Testing a bound from the variance for a three-term power-law potential on the half-line

(a) A particle on the half-line x > 0, with ψ(0) = 0, has H = −d²/dx² + V with V = x/2 − 4/x + 2/x² (ħ²/2m = 1). E₀ is its lowest energy. Writing ψ = xf(x) makes f a radial function in 3 dimensions, with ∇²f = f″ + 2f′/x and weight x². The state f = φ = x e^(−4x/3) has mean energy η and variance σ². Let C = η − σ²/(80/81), which is Temple's formula with the gap above φ in the Kratzer problem whose lowest state is φ. Prove or refute the claim E₀ ≥ C.
(b) A particle on the half-line x > 0, with ψ(0) = 0, has H = −d²/dx² + V with V = x − 4/x + 2/x² (ħ²/2m = 1). The state f = φ = x e^(−3x/2) has mean energy η and variance σ². Let C = η − σ²/(5/4), which is Temple's formula with the gap above φ in the Kratzer problem whose lowest state is φ. The rest is as in (a).
(c) A particle on the half-line x > 0, with ψ(0) = 0, has H = −d²/dx² + V with V = 4x − 4/x + 2/x² (ħ²/2m = 1). The state f = φ = x e^(−2x) has mean energy η and variance σ². Let C = η − σ²/(20/9), which is Temple's formula with the gap above φ in the Kratzer problem whose lowest state is φ. The rest is as in (a).

Bounds are rounded outwards (lower ones down, upper ones up), energy variances are rounded up, and in the proof C is rounded towards E₀. Percentages come from the rounded numbers as printed.

(a) For f = φ = x e^(−4x/3), (H + 16/9)f = (x/2 + 4/(3x))φ. Averaging over the normalized φ², ⟨xⁿ⁺¹⟩/⟨xⁿ⟩ = 3(n + 5)/8, so ⟨1/x²⟩ = 16/27, ⟨1/x⟩ = 2/3, ⟨x⟩ = 15/8 and ⟨x²⟩ = 135/32. Then
  (f, (H + 16/9)f) = ⟨x/2 + 4/(3x)⟩ = 15/16 + 8/9 = 263/144
  ‖(H + 16/9)f‖² = ⟨x²/4 + 4/3 + 16/(9x²)⟩ = 135/128 + 4/3 + 256/243 = 107045/31104
so η = −16/9 + 263/144 = 7/144 and σ² = 107045/31104 − (263/144)² < 0.106. Exactly, σ² = 6583/62208, so C = 7/144 − (6583/62208)/(80/81) < −0.058. Temple's inequality would need a proof that the rest of the spectrum lies above 7/144 + 80/81 = 1343/1296.

Let E₁ be the next level. The Kratzer potential V₀ = 2/x² − 8/x has levels eₙ = −16/(n + 2)². Since
  x(V − V₀ − 14/5) = x²/2 − 14x/5 + 4 = (1/2)(x − 14/5)² + 2/25 ≥ 0
min–max gives E₁ ≥ −16/9 + 14/5 = 46/45 > 1. If E₁ ≥ ρ, then (H − E₀)(H − ρ) ≥ 0, so a state of mean energy η₁ < ρ and variance σ₁² gives Temple's bounds η₁ − σ₁²/(ρ − η₁) ≤ E₀ ≤ η₁.

For f = φ = x e^(−5x/4), (H + 25/16)f = (x/2 + 1/x)φ. Averaging over the normalized φ², ⟨xⁿ⁺¹⟩/⟨xⁿ⟩ = 2(n + 5)/5, so ⟨1/x²⟩ = 25/48, ⟨1/x⟩ = 5/8, ⟨x⟩ = 2 and ⟨x²⟩ = 24/5. Then
  (f, (H + 25/16)f) = ⟨x/2 + 1/x⟩ = 1 + 5/8 = 13/8
  ‖(H + 25/16)f‖² = ⟨x²/4 + 1 + 1/x²⟩ = 6/5 + 1 + 25/48 = 653/240
so η₁ = −25/16 + 13/8 = 1/16 and σ₁² = 653/240 − (13/8)² = 77/960. Thus E₀ ≥ 1/16 − (77/960)/(1 − 1/16) = −83/3600 > −0.024. That exceeds C, so the claim is true here. The given state's η is the better upper bound, E₀ ≤ 7/144 < 0.049.

So −0.024 ≤ E₀ ≤ 0.049, a gap of 4.7% of the zero-point energy (1.56). Numerically (uncertified) E₀ ≈ 0.0302. On the same scale the lower bound misses it by 3.5%, and the upper bounds 0.063 and 0.049 by 2.1% and 1.2%. C ≈ −0.0585 lies below the numerical E₀ by 5.7% of that scale. The next level is near 1.57, against η ≈ 0.0486.

(b) For f = φ = x e^(−3x/2), (H + 9/4)f = (x + 2/x)φ. Averaging over the normalized φ², ⟨xⁿ⁺¹⟩/⟨xⁿ⟩ = (n + 5)/3, so ⟨1/x²⟩ = 3/4, ⟨1/x⟩ = 3/4, ⟨x⟩ = 5/3 and ⟨x²⟩ = 10/3. Then
  (f, (H + 9/4)f) = ⟨x + 2/x⟩ = 5/3 + 3/2 = 19/6
  ‖(H + 9/4)f‖² = ⟨x² + 4 + 4/x²⟩ = 10/3 + 4 + 3 = 31/3
so η = −9/4 + 19/6 = 11/12 and σ² = 31/3 − (19/6)² = 11/36. So C = 11/12 − (11/36)/(5/4) = 121/180 < 0.673. Temple's inequality would need a proof that the rest of the spectrum lies above 11/12 + 5/4 = 13/6.

The Kratzer potential V₀ = 2/x² − 8/x has levels eₙ = −16/(n + 2)². Since
  x(V − V₀ − 4) = x² − 4x + 4 = (x − 2)² ≥ 0
min–max gives E₁ ≥ −16/9 + 4 = 20/9.

For f = φ = x e^(−3x/2), (H + 9/4)f = (x + 2/x)φ. Averaging over the normalized φ², ⟨xⁿ⁺¹⟩/⟨xⁿ⟩ = (n + 5)/3, so ⟨1/x²⟩ = 3/4, ⟨1/x⟩ = 3/4, ⟨x⟩ = 5/3 and ⟨x²⟩ = 10/3. Then
  (f, (H + 9/4)f) = ⟨x + 2/x⟩ = 5/3 + 3/2 = 19/6
  ‖(H + 9/4)f‖² = ⟨x² + 4 + 4/x²⟩ = 10/3 + 4 + 3 = 31/3
so η₁ = −9/4 + 19/6 = 11/12 and σ₁² = 31/3 − (19/6)² = 11/36. Thus E₀ ≥ 11/12 − (11/36)/(20/9 − 11/12) = 385/564 > 0.682. That exceeds C, so the claim is true here.

So 0.682 ≤ E₀ ≤ 0.917, a gap of 12% of the zero-point energy (1.96). Numerically (uncertified) E₀ ≈ 0.8744. On the same scale the lower bound misses it by 9.8%, and the upper by 2.2%. C ≈ 0.6722 lies below the numerical E₀ by 10% of that scale. The next level is near 3.04, against η ≈ 0.917.

(c) For f = φ = x e^(−2x), (H + 4)f = (4x + 4/x)φ. Averaging over the normalized φ², ⟨xⁿ⁺¹⟩/⟨xⁿ⟩ = (n + 5)/4, so ⟨1/x²⟩ = 4/3, ⟨1/x⟩ = 1, ⟨x⟩ = 5/4 and ⟨x²⟩ = 15/8. Then
  (f, (H + 4)f) = ⟨4x + 4/x⟩ = 5 + 4 = 9
  ‖(H + 4)f‖² = ⟨16x² + 32 + 16/x²⟩ = 30 + 32 + 64/3 = 250/3
so η = −4 + 9 = 5 and σ² = 250/3 − 9² = 7/3. So C = 5 − (7/3)/(20/9) = 79/20 = 3.95. Temple's inequality would need a proof that the rest of the spectrum lies above 5 + 20/9 = 65/9.

For real W(x), integrating ‖f′ + Wf‖² by parts gives H = A†A + U, with A = d/dx + W and U = V + div W − W², where div W = W′ + 2W/x (it is enough to treat f that vanish near x = 0). As A†A ≥ 0, E₀ ≥ inf U, and a number lies under U if the difference can be written with no negative term. With W = b + a/x, U = 4x − b² + (−2ab + 2b − 4)/x + (−a² + a + 2)/x², and inf U is largest near a = −1.00 and b = 2.00. For W = 2 − 1/x,
  div W = 4/x − 1/x² and W² = 4 − 4/x + 1/x²
  U = 4x − 4 + 4/x
  x(U − 4) = 4x² − 8x + 4 = 4(x − 1)² ≥ 0
so E₀ ≥ 4. That exceeds C, so the claim is true here.

Upper bound. The mean energy of any trial state is at least E₀. Take f = φ = x^(5/3) e^(−8x/3), so that f′/φ = 5/(3x) − 8/3. Averaging over the normalized φ², ⟨xⁿ⁺¹⟩/⟨xⁿ⟩ = (3n + 19)/16, so ⟨1/x²⟩ = 16/13, ⟨1/x⟩ = 1 and ⟨x⟩ = 19/16. Then
  kinetic = ⟨64/9 − 80/(9x) + 25/(9x²)⟩ = 64/9 − 80/9 + 400/117 = 64/39
  potential = ⟨4x − 4/x + 2/x²⟩ = 19/4 − 4 + 32/13 = 167/52
and E₀ ≤ 64/39 + 167/52 = 757/156 < 4.853.

So 4.000 ≤ E₀ ≤ 4.853, a gap of 23% of the zero-point energy (3.65). Numerically (uncertified) E₀ ≈ 4.8118. On the same scale the lower bound misses it by 22%, and the upper by 1.1%. C = 3.95 lies below the numerical E₀ by 24% of that scale. The next level is near 9.51, against η ≈ 5.00.